Lehmann's bounds on two ¹Σg⁺ levels of Li₂⁴⁺ beside a charge −1/2 (line, R = 0.6 bohr)

Two electrons move in the continuum around fixed point charges: Li(1), X and Li(2) lie on a line in that order, with spacing R, where R = 0.6. In atomic units Ĥ = h₁ + h₂ + 1/r₁₂, with h = −∇²/2 − 3/r_Li(1) + (1/2)/r_X − 3/r_Li(2). Energies omit the Coulomb energy among the centres, −2·(3/2)/0.6 + 9/1.2 = 2.5. The point group is D∞h, of whose rotations about the z axis only multiples of 45° are used to sort the states. In the sector ¹Σg⁺ (totally symmetric), the levels are E₀ ≤ E₁ ≤ …, with each multiplet counted once. Enclose the lowest few together.

Energy bounds are rounded outwards (lower ones and ρ down, upper ones up), and certified gaps are rounded up. The height above E₀ and its percentage come from the printed bounds.

The states of h below −0.78 are counted by the eigenvalues above 1 of its Birman–Schwinger kernel. Expanding that in 1950 Sturmians, with a bound on the rest, shows that eigenvalue number 30 is at most 0.969, so there are only 29: 5×σg + 4×σu + 4×πu + 2×πg + 2×δg + δu + φu. Gaussian orbitals |i⟩ approximate those, and 2×σg + πg + σu + πu more allow for correlation. Bounds on their residuals prove h ≥ Σ eᵢ|i⟩⟨i| − 0.78(1 − P), where P projects on all 36. These are the main ones used below, with their radius about the centre of |charge|, their mean inverse distance from each kind of centre (which shows where they sit) and their e:

orbital | √⟨r²⟩ | ⟨1/r_Li(1)⟩ | ⟨1/r_X⟩ | e
1σg | 0.764 | 1.90 | 1.71 | −6.640
1σu | 0.866 | 2.00 | 1.39 | −5.599
2σg | 1.91 | 0.71 | 0.71 | −2.325
3σg | 1.6 | 0.84 | 0.86 | −2.012
2σu | 2.2 | 0.67 | 0.58 | −1.938
4σg | 3.7 | 0.38 | 0.39 | −1.195
5σg | 3.5 | 0.43 | 0.44 | −1.078

Without repulsion a configuration has its bare energy, the sum of its e. A state with an electron outside P is only known to lie above −6.640 − 0.78 = −7.420, a ceiling on every bound from these orbitals. Bazley's projection restores part of the repulsion: by Cauchy–Schwarz, 1/r₁₂ is at least the operator that is (Q r₁₂ Q)⁻¹ on a set Q of configurations and 0 elsewhere, so that replacement lowers every level.

Alone in Q, a configuration is lifted by 1/⟨r₁₂⟩, which is less than its true ⟨1/r₁₂⟩, while the others stay at their bare energies. The lowest few are:

sector | configuration | bare | ⟨r₁₂⟩ | bare + 1/⟨r₁₂⟩ | ⟨1/r₁₂⟩
¹Σg⁺ | (1σg)² | −6.640 − 6.640 = −13.280 | 0.9787 | −12.26 | 1.40
¹Σg⁺ | (1σu)² | −5.599 − 5.599 = −11.198 | 1.087 | −10.28 | 1.39
¹Σg⁺ | 1σg 2σg | −6.640 − 2.325 = −8.965 | 1.908 | −8.44 | 0.699
¹Σg⁺ | 1σg 3σg | −6.640 − 2.012 = −8.652 | 1.634 | −8.04 | 0.851
¹Σg⁺ | 1σg 4σg | −6.640 − 1.195 = −7.835 | 3.526 | −7.55 | 0.378
¹Σg⁺ | 1σg 5σg | −6.640 − 1.078 = −7.718 | 3.366 | −7.42 | 0.429
¹Σg⁺ | 1σu 2σu | −5.599 − 1.938 = −7.537 | 2.178 | −7.08 | 0.645

That projection supplies a ρ ≤ Eₙ. Take the lowest n Ritz functions ψ of K correlated Gaussians, with upper bounds λ and residuals r = (Ĥ − λ)ψ. If their matrix of (Ĥ − x)(Ĥ − ρ) has k negative eigenvalues, then at least k levels lie between x and ρ, so Eₙ₋ₖ > x. That is Lehmann's bound. Even with half its kinetic energy, h is certified to stay above −11.5. So with T the electrons' kinetic energy and any s > 0, Ĥ + c ≥ (T + s)/2 for c = 23 + s/2. Dividing the product by Ĥ + c gives a weighted bound, in which (ρ + c)μ takes the place of ‖r‖² when x is near λ, for a certified μ ≥ 2⟨r|(T + s)⁻¹|r⟩. For comparison, "one by one" estimates the gap from applying that to single functions from the top down, each taking as its ρ the better of the result for the level above and Bazley's bound on it.

¹Σg⁺ has 7·8/2 (σg⊗σg) + 5·6/2 (σu⊗σu) + 5·6/2 (πu⊗πu) + 3·4/2 (πg⊗πg) + 2·3/2 (δg⊗δg) + 1·2/2 (δu⊗δu) + 1·2/2 (φu⊗φu) = 69 configurations. With Q made from the lowest orbitals:

orbitals | size of Q | E₀ ≥ | E₁ ≥ | E₂ ≥
1 | 1 | −12.259 | −11.198 | −8.965
2 | 2 | −12.203 | −10.120 | −8.965
4 | 3 | −12.197 | −10.118 | −8.965
5 | 5 | −12.178 | −10.116 | −8.652
7 | 10 | −12.173 | −10.074 | −8.408
13 | 14 | −12.171 | −10.073 | −8.407
17 | 30 | −12.164 | −10.059 | −8.390
29 | 43 | −12.163 | −10.058 | −8.390
31 | 56 | −12.132 | −10.009 | −8.362
36 | 69 | −12.109 | −9.940 | −8.352

Take n = 2, ρ = −8.352, s = 5 and c = 25.5. In brackets is each Ritz value's gap to its weighted lower bound, with both rounded outwards:

K | λ₀ | λ₁ | seconds
8 | −12.023 (0.398) | −9.746 (1.448) | 0.1
16 | −12.050 (0.078) | −9.806 (0.274) | 0.3
32 | −12.055 (0.015) | −9.815 (0.044) | 0.9
64 | −12.0569 (0.0014) | −9.8171 (0.0044) | 2.8
128 | −12.05699 (0.00012) | −9.81731 (0.00035) | 10
256 | −12.057006 (0.000017) | −9.817325 (0.000068) | 44

At K = 256, the certified gaps compare with the estimates from the matrix's diagonal alone:

level | ‖r‖²/(ρ − λ) | unweighted gap | μ(ρ + c)/(ρ − λ) | weighted gap | one by one
E₀ | 0.420/3.705006 ≈ 0.11 | 0.12 | 3.39×10⁻⁶·17.148/3.705006 ≈ 1.6×10⁻⁵ | 0.000017 | 2.4×10⁻⁵
E₁ | 0.496/1.465325 ≈ 0.34 | 0.34 | 5.74×10⁻⁶·17.148/1.465325 ≈ 6.7×10⁻⁵ | 0.000068 | 6.7×10⁻⁵

level | leading configurations (uncertified) | best enclosure | height above E₀
E₀ | (1σg)² 94%, (1σu)² 5% | [−12.057023, −12.057006] | —
E₁ | (1σu)² 91% | [−9.817393, −9.817325] | [2.239613, 2.239698] (±0.0019%)